Two-sided bounds on the detachment energies of GaSe⁻

GaSe⁻ has a bond of 2.29 Å, with z pointing from Ga to Se. Ĥ is the Coulomb Hamiltonian of 10 electrons (56 more are frozen) in 8 orbitals: 13σ² 14σ² 7π⁴ 15σ² of Hartree–Fock (RHF) in aug-cc-pVDZ, and the 3 virtual combinations closest to the STO-3G space. Its rounded integrals define a finite-basis problem, not the continuum one. Energies are in eV, with totals counted from E(RHF) = −4323.128 Eh. The Fock levels are 13σ −17.03 (85% on Se), 14σ −7.45 (61% on Ga), 7π −3.36 (88% on Se), 15σ −2.86 (61% on Ga), 8π 8.89 (88% on Ga) and 16σ 14.19 (65% on Ga). Percentages are uncertified weights of orbitals on atoms and, below, of vectors in excitations i → a of the RHF determinant (only the largest are listed).

ψ is the lowest of 328 ¹A₁ states (in C₂v). Bound the vertical detachment energies I₁ ≤ I₂ ≤ …, counted within each symmetry, to ²A₁ and ²B₂ states of GaSe in the same orbitals, with trial spaces of up to n + 1 holes and n particles (1h, 2h1p, …) and sharp floors under higher levels. Bounds are rounded outwards. Widths are taken from the printed bounds; other table entries, intermediate steps and diagnostics use unrounded values.

As exceptions, the intervals for I + ε and comparisons between bounds come from the printed numbers. In the tables, the Ritz value θ₁ is an upper bound, and so is rounded up.

A converged Temple bound fixes ψ's energy at −1.0865. Counted from there, Ritz values θ_j are upper bounds on I_j. Let W be the Gram matrix of their residuals, with W₁₁ = σ₁². Let β_m be level m + 1, rounded down after an untimed diagonalization and proved by a Cholesky factorization, so that I_(m+1) ≥ β_m. If θ_m < β_m, the eigenvalues of the m×m matrix θ_j δ_jk − W_jk/√((β_m − θ_j)(β_m − θ_k)) are lower bounds on I₁ to I_m (Lehmann; Temple for m = 1).

²A₁ has 616 states, beginning with 92% 15σ hole, 60% 14σ hole, 81% 7π 15σ → 8π and 72% 7π 15σ → 8π, and β₁ = 6.10, β₂ = 7.03 and β₃ = 8.34. The bare 15σ hole has θ = 2.862 + 1.086, and 36% of its variance is from 2h1p terms; its largest part is 17% 14σ 15σ → 16σ. At 3h2p, θ₁ = 2.621, θ₂ = 6.251, W₁₁ = 2.039, W₂₂ = 3.874 and |W₁₂| = 0.1514. Temple gives I₁ ≥ 2.621 − 2.039/(6.10 − 2.621) ≈ 2.03. For m = 2 the diagonal is 2.621 − 2.039/4.409 = 2.16 and 6.251 − 3.874/0.779 = 1.28, and the coupling 0.1514/√(4.409×0.779) = 0.0817, so I₁ ≥ 1.27 and I₂ ≥ 2.16.
space | size | ms | θ₁ | σ₁ | I₁ ≥ (m = 1) | I₁ ≥ (m = 2) | I₁ ≥ (m = 3) | I₂ without β₁
1h | 3 | 0.8 | 3.95 | 5.29 | −9.08 | – | – | ≤ 8.54
2h1p | 26 | 0.7 | 3.39 | 4.36 | −3.61 | −293 | −36.50 | [−1.45, 6.97]
3h2p | 129 | 1 | 2.63 | 1.43 | 2.03 | 1.27 | 0.85 | [2.26, 6.26]
4h3p | 334 | 4 | 2.59 | 0.891 | 2.36 | 2.37 | 2.44 | [5.52, 6.15]
5h4p | 528 | 10 | 2.571 | 0.255 | 2.551 | 2.555 | 2.559 | [6.069, 6.111]
6h5p | 602 | 14 | 2.5695 | 0.0190 | 2.5693 | 2.5693 | 2.5693 | [6.1083, 6.1089]
At 5h4p, m = 3 is 1.7 times as tight as Temple. At 3h2p, m = 3 is 3.0 times looser than Temple.

²B₂ has 588 states, beginning with 92% 7π hole, 87% 15σ² → 8π, 79% 7π² → 8π and 82% 7π² → 8π, and β₁ = 7.40, β₂ = 9.59 and β₃ = 10.45. The bare 7π hole has θ = 3.358 + 1.086, and 33% of its variance is from 2h1p terms; its largest part is 13% 7π 15σ → 16σ. At 3h2p, Temple gives I₁ ≥ 3.072 − 1.756²/(7.40 − 3.072) ≈ 2.35.
space | size | ms | θ₁ | σ₁ | I₁ ≥ (m = 1) | I₁ ≥ (m = 2) | I₁ ≥ (m = 3)
1h | 1 | 0.4 | 4.45 | 5.60 | −6.17 | – | –
2h1p | 20 | 0.5 | 3.76 | 3.94 | −0.51 | −3.99 | –
3h2p | 117 | 1 | 3.08 | 1.76 | 2.35 | 2.59 | −18.89
4h3p | 320 | 4 | 3.006 | 0.715 | 2.888 | 2.927 | 2.933
5h4p | 506 | 9 | 2.9944 | 0.219 | 2.9835 | 2.9870 | 2.9879
6h5p | 578 | 12 | 2.9936 | 0.0106 | 2.9935 | 2.9935 | 2.9935
At 5h4p, m = 3 is 1.7 times as tight as Temple. At 3h2p, m = 3 is 30 times looser than Temple.

The best bounds, including those from β, compare with Koopmans' theorem (ε is the Fock level, as rounded) as follows, for the distinct tabulated levels enclosed to within 2 eV:
state | largest part | I | width/I | Koopmans' −ε | I + ε
1 ²A₁ | 92% 15σ hole | [2.5693, 2.5695] | 0.0078% | 2.86 | [−0.2907, −0.2905]
1 ²B₂ | 92% 7π hole | [2.9935, 2.9936] | 0.0033% | 3.36 | [−0.3665, −0.3664]
2 ²A₁ | 60% 14σ hole | [6.1083, 6.1089] | 0.0098% | 7.45 | [−1.3417, −1.3411]